The best order of 9 unequal ions in a linear harmonic trap

9 classical particles move on the x axis: 4 of kind A (charge q = 2, trap energy x²), 3 of kind B (charge q = 2, trap energy 1.5x²) and 2 of kind C (charge q = 3, trap energy 0.5x²). A pair at distance r adds qq′/r. Find the order in the ground state, and enclose its energy E₀.

Bounds, including the cost of other orders, are rounded outwards (lower ones down, upper ones up), and the closest rival's energy down and its slack up. Percentages come from the printed bounds.

Clusters first. Write each trap energy as kx²/2. The k total 19, so Lagrange's identity bounds the trap energy below by Σ_pairs kk′r²/38, and each pair can be minimized alone.
pair | number | energy | best r | minimum
AA | 6 | (2/19)r² + 4/r | 2.668 | 2.2485
AB | 12 | (3/19)r² + 4/r | 2.331 | 2.5739
AC | 8 | (1/19)r² + 6/r | 3.849 | 2.3386
BB | 3 | (9/38)r² + 4/r | 2.036 | 2.9464
BC | 6 | (3/38)r² + 6/r | 3.362 | 2.6770
CC | 1 | (1/38)r² + 9/r | 5.55 | 2.4322
So E₀ ≥ 90.42. The sum of a triple's three such pair energies has the minimum (certified as below) AAA 7.526 (×4), ABA 7.923 (×18), AAC 7.377 (×12), ABB 8.840 (×12), ABC 7.849 (×24), CAC 7.287 (×4), BBB 9.862 (×1), BBC 8.719 (×6), CBC 7.849 (×3). Each pair lies in 7 triples, and dividing the total by 7 gives E₀ ≥ 95.79. The 126 clusters of 4, divided by 21, give 100.89. The 126 clusters of 5, divided by 35, give 105.07.

In a fixed order each pair energy is convex in x′ − x, so it lies above its tangent at trial positions, a constant force qq′/r². The particles then decouple. With G the net force on one from the others, minimizing kx²/2 − Gx gives E ≥ E_trial − Σ (kx − G)²/(2k) for that whole order. Take CAABBBAAC at −4.3, −2.57, −1.62, −0.78, 0, 0.78, 1.62, 2.57, 4.3. For each later particle, a row gives the distance, the pair energy and the force on that particle.
C₁ | 1.73, 3.4682, 2.005 | 2.68, 2.2388, 0.835 | 3.52, 1.7045, 0.484 | 4.3, 1.3953, 0.324 | 5.08, 1.1811, 0.233 | 5.92, 1.0135, 0.171 | 6.87, 0.8734, 0.127 | 8.6, 1.0465, 0.122
A₂ | 0.95, 4.2105, 4.432 | 1.79, 2.2346, 1.248 | 2.57, 1.5564, 0.606 | 3.35, 1.194, 0.356 | 4.19, 0.9547, 0.228 | 5.14, 0.7782, 0.151 | 6.87, 0.8734, 0.127
A₃ | 0.84, 4.7619, 5.669 | 1.62, 2.4691, 1.524 | 2.4, 1.6667, 0.694 | 3.24, 1.2346, 0.381 | 4.19, 0.9547, 0.228 | 5.92, 1.0135, 0.171
B₄ | 0.78, 5.1282, 6.575 | 1.56, 2.5641, 1.644 | 2.4, 1.6667, 0.694 | 3.35, 1.194, 0.356 | 5.08, 1.1811, 0.233
B₅ | 0.78, 5.1282, 6.575 | 1.62, 2.4691, 1.524 | 2.57, 1.5564, 0.606 | 4.3, 1.3953, 0.324
B₆ | 0.84, 4.7619, 5.669 | 1.79, 2.2346, 1.248 | 3.52, 1.7045, 0.484
A₇ | 0.95, 4.2105, 4.432 | 2.68, 2.2388, 0.835
A₈ | 1.73, 3.4682, 2.005
particle | G | kx | slack
C₁ | −4.301 | −4.3 | 5.0×10⁻⁷
A₂ | −5.143 | −5.14 | 2.3×10⁻⁶
A₃ | −3.4 | −3.24 | 0.0064
B₄ | −2.101 | −2.34 | 0.0095
B₅ | 0 | 0 | 0
B₆ | 2.101 | 2.34 | 0.0095
A₇ | 3.4 | 3.24 | 0.0064
A₈ | 5.143 | 5.14 | 2.3×10⁻⁶
C₉ | 4.301 | 4.3 | 5.0×10⁻⁷
The rows' pair energies sum to 12.9213 + 11.8018 + 12.1005 + 11.7341 + 10.549 + 8.701 + 6.4493 + 3.4682, and the trap adds 38.7738. The minimum for CAABBBAAC is therefore in [116.467, 116.500].

trial for CAABBBAAC | lower | upper | gap/E₀
equal spacing 1.1 from −4.4, matched to the equilibrium | 81 | 125 | 38%
equilibrium rounded to 0.1 | 115.0 | 116.6 | 1.4%
equilibrium rounded to 0.01 | 116.467 | 116.500 | 0.028%
equilibrium rounded to 0.001 | 116.497453 | 116.497514 | 5.2×10⁻⁵%
Measured from the final upper bound, the cluster bounds leave 22%, 18%, 13% and 9.8%.

The closest rival, CAAABBBAC, taken at −4.38, −2.67, −1.73, −0.91, −0.12, 0.64, 1.45, 2.44, 4.19, has the unbalanced forces −0.021, 0.077, −0.16, 0.179, −0.223, 0.178, 0.015, −0.044, 0.019, so it can't go below its energy less its slack, 117.326 − 0.031 = 117.295. Certifying all 636 orders (up to reflection) at their equilibria, in interval arithmetic, took 2.0 s. The table has the lowest 14 and the highest two.
rank | order | spacings | E, at least
1 | CAABBBAAC | 1.73, 0.95, 0.85, 0.78, 0.78, 0.85, 0.95, 1.73 | 116.497507
2 | CAAABBBAC | 1.72, 0.93, 0.83, 0.78, 0.77, 0.81, 0.99, 1.76 | 117.325
3 | CAABBABAC | 1.73, 0.95, 0.85, 0.77, 0.77, 0.79, 0.98, 1.75 | 117.451
4 | CAABABBAC | 1.72, 0.94, 0.84, 0.76, 0.76, 0.80, 0.98, 1.75 | 117.70
5 | CABABABAC | 1.74, 0.97, 0.79, 0.77, 0.77, 0.79, 0.97, 1.74 | 118.42
6 | CABAABBAC | 1.74, 0.97, 0.78, 0.76, 0.75, 0.80, 0.98, 1.75 | 118.69
7 | CAAABBABC | 1.71, 0.93, 0.82, 0.78, 0.76, 0.81, 0.85, 1.83 | 119.05
8 | CAABBAABC | 1.73, 0.94, 0.84, 0.77, 0.77, 0.79, 0.84, 1.82 | 119.22
9 | CAABABABC | 1.72, 0.94, 0.84, 0.76, 0.76, 0.81, 0.85, 1.83 | 119.45
10 | CAAABABBC | 1.71, 0.93, 0.82, 0.78, 0.76, 0.77, 0.87, 1.85 | 119.83
11 | CAAAABBBC | 1.71, 0.93, 0.82, 0.77, 0.75, 0.78, 0.88, 1.85 | 119.96
12 | CABABAABC | 1.74, 0.97, 0.78, 0.77, 0.77, 0.79, 0.84, 1.82 | 120.21
13 | CAABAABBC | 1.72, 0.94, 0.84, 0.76, 0.75, 0.76, 0.87, 1.84 | 120.25
14 | CABAABABC | 1.74, 0.97, 0.78, 0.76, 0.75, 0.80, 0.84, 1.83 | 120.46
635 | BAACCAABB | 0.80, 0.75, 0.81, 0.96, 0.82, 0.71, 0.72, 0.86 | 154.52
636 | BAAACCABB | 0.81, 0.76, 0.72, 0.81, 0.95, 0.80, 0.71, 0.85 | 154.80
The first equilibrium's energy is at most 116.497508. So 116.497507 ≤ E₀ ≤ 116.497508, and the ground state is CAABBBAAC. Any inequivalent order costs at least 0.82 more, about 0.70% of E₀.